Two electrons in LiHe³⁺, with neighbouring nuclei 0.4 bohr apart

Nuclei of charges 3 and 2 are fixed 0.4 bohr apart. In atomic units and in the continuum, an electron has h = −∇²/2 − Σ Zₖ/rₖ. Bound the lowest level E of H = h₁ + h₂ + 1/r₁₂.

Final and intermediate bounds are rounded outwards (lower ones down, upper ones up). Gaps come from the printed bounds.

1. The united atom. Sharing the kinetic energy and the repulsion as 3/5, 2/5 makes H an average of ions of charge 5. Their bare ground state has ⟨r₁₂⟩ = 7/16, so Bazley's projection gives E ≥ −25 + min(16/7, 75/8) = −159/7 ≥ −22.72.

2. The two lowest levels e₁ and e₂ of h. With K = (κ² − ∇²)/2, each 1/rₖ is K/κ on e^(−κrₖ) and at most K/(2κ) on its K-orthogonal complement (Coulomb Sturmians). In K's inner product their normalized overlap is S = (1 + κd)e^(−κd) at distance d. So h's nth level is at least −κ²/2 if Σ Zₖ + λₙ ≤ 2κ, where λₙ is the nth largest eigenvalue of SₖₗZₗ.
At κ = 4.39, S is at most 0.4761 (d = 0.4), and λ₁ is at most the largest row sum with the weights 1, 0.81:
nucleus 1: 3 + 1.62·0.4761 ≤ 3.772
nucleus 2: 2 + (3·0.4761)/0.81 ≤ 3.764
As 5 + 3.772 ≤ 2·4.39, e₁ ≥ −4.39²/2 ≥ −9.64.
At κ = 3.01, S, rounded up by less than 0.001, is 0.662, and by interlacing λ₂ is at most the largest absolute row sum after subtracting 0.661 from every S:
nucleus 1: 3·0.339 + 2·0.001 = 1.019
nucleus 2: 2·0.339 + 3·0.001 = 0.681
As 5 + 1.019 ≤ 2·3.01, e₂ ≥ −4.54. Without repulsion, E ≥ −2·9.64 = −19.28.

3. Projecting on the unknown orbital. With Δ = e₂ − e₁, the dipole sum rule limits each coordinate's variance in h's ground state to 1/(2Δ), so ⟨r₁₂⟩ ≤ √(3/Δ) for two electrons in it. Bazley's bound 2e₁ + min(√(Δ/3), Δ) rises with both levels, so their lower bounds may stand in.
E ≥ −2·9.64 + min(√(5.1/3), 5.1) ≥ −17.98.

4. A trial state. Put both electrons in (1 + s)e^(−s) at the centre of charge, with s = 4.8r. Its kinetic energy is (3/14)·4.8², its self-repulsion is (5373/12544)·4.8, and its potential is 4.8·v(s), with v = 1/s − (1/s + 19/14 + 5s/7 + s²/7)e^(−2s).
Charge 3 at distance 0.16: s = 0.768 and v ≥ 0.59349.
Charge 2 at distance 0.24: s = 1.152 and v ≥ 0.54474.
So E ≤ (3/7)·4.8² − 9.6·(3·0.59349 + 2·0.54474) + (5373/12544)·4.8 ≤ −15.62.

Result: −17.98 ≤ E ≤ −15.62. Relative to the trial state's total binding, 15.62, the gaps are 45.5% (united atom), 23.4% (no repulsion) and 15.1% (sum rule). A Gaussian basis gives e₁ ≈ −9.22 and e₂ ≈ −3.50 (uncertified), with which step 3 would give −17.06. Every triplet lies above −9.64 − 4.54 = −14.18, so at least 1.44 above E.

Second case. Nuclei of charges 3 and 2 are fixed 0.6 bohr apart.

1. The united atom. As in the last case.

2. The two lowest levels e₁ and e₂ of h.
At κ = 4.19, S is at most 0.2845 (d = 0.6), and λ₁ is at most the largest row sum with the weights 1, 0.63:
nucleus 1: 3 + 1.26·0.2845 ≤ 3.359
nucleus 2: 2 + (3·0.2845)/0.63 ≤ 3.355
As 5 + 3.359 ≤ 2·4.19, e₁ ≥ −4.19²/2 ≥ −8.78.
At κ = 3.42, S, rounded up by less than 0.001, is 0.393, and by interlacing λ₂ is at most the largest absolute row sum after subtracting 0.392 from every S:
nucleus 1: 3·0.608 + 2·0.001 = 1.826
nucleus 2: 2·0.608 + 3·0.001 = 1.219
As 5 + 1.826 ≤ 2·3.42, e₂ ≥ −5.85. Without repulsion, E ≥ −2·8.78 = −17.56.

3. Projecting on the unknown orbital.
E ≥ −2·8.78 + min(√(2.93/3), 2.93) ≥ −16.58.

4. A trial state. Put both electrons in e^(−s) at nucleus 1, with s = 3r. Its kinetic energy is (1/2)·3², its self-repulsion is (5/8)·3, and its potential is 3·v(s), with v = 1/s − (1/s + 1)e^(−2s).
Charge 3 at the centre: v = 1.
Charge 2 at distance 0.6: s = 1.8 and v ≥ 0.51305.
So E ≤ 3² − 6·(3 + 2·0.51305) + (5/8)·3 ≤ −13.28.

Result: −16.58 ≤ E ≤ −13.28. Relative to the trial state's total binding, 13.28, the gaps are 71.1% (united atom), 32.2% (no repulsion) and 24.8% (sum rule). A Gaussian basis gives e₁ ≈ −8.04 and e₂ ≈ −3.82 (uncertified), with which step 3 would give −14.89.

Third case. Nuclei of charges 3 and 2 are fixed 0.8 bohr apart.

1. The united atom. As in the last case.

2. The two lowest levels e₁ and e₂ of h.
At κ = 4.08, S is at most 0.1631 (d = 0.8), and λ₁ is at most the largest row sum with the weights 1, 0.43:
nucleus 1: 3 + 0.86·0.1631 ≤ 3.141
nucleus 2: 2 + (3·0.1631)/0.43 ≤ 3.138
As 5 + 3.141 ≤ 2·4.08, e₁ ≥ −4.08²/2 ≥ −8.33.
At κ = 3.50, S, rounded up by less than 0.001, is 0.232, and by interlacing λ₂ is at most the largest absolute row sum after removing nucleus 1:
nucleus 2: 2
As 5 + 2 ≤ 2·3.50, e₂ ≥ −6.13. Without repulsion, E ≥ −2·8.33 = −16.66.

3. Projecting on the unknown orbital.
E ≥ −2·8.33 + min(√(2.2/3), 2.2) ≥ −15.81.

4. A trial state. Put both electrons in e^(−s) at nucleus 1, with s = 2.8r. Its kinetic energy is (1/2)·2.8², its self-repulsion is (5/8)·2.8, and its potential is 2.8·v(s), with v = 1/s − (1/s + 1)e^(−2s).
Charge 3 at the centre: v = 1.
Charge 2 at distance 0.8: s = 2.24 and v ≥ 0.43003.
So E ≤ 2.8² − 5.6·(3 + 2·0.43003) + (5/8)·2.8 ≤ −12.02.

Result: −15.81 ≤ E ≤ −12.02. Relative to the trial state's total binding, 12.02, the gaps are 89.0% (united atom), 38.6% (no repulsion) and 31.5% (sum rule). A Gaussian basis gives e₁ ≈ −7.22 and e₂ ≈ −4.03 (uncertified), with which step 3 would give −13.41.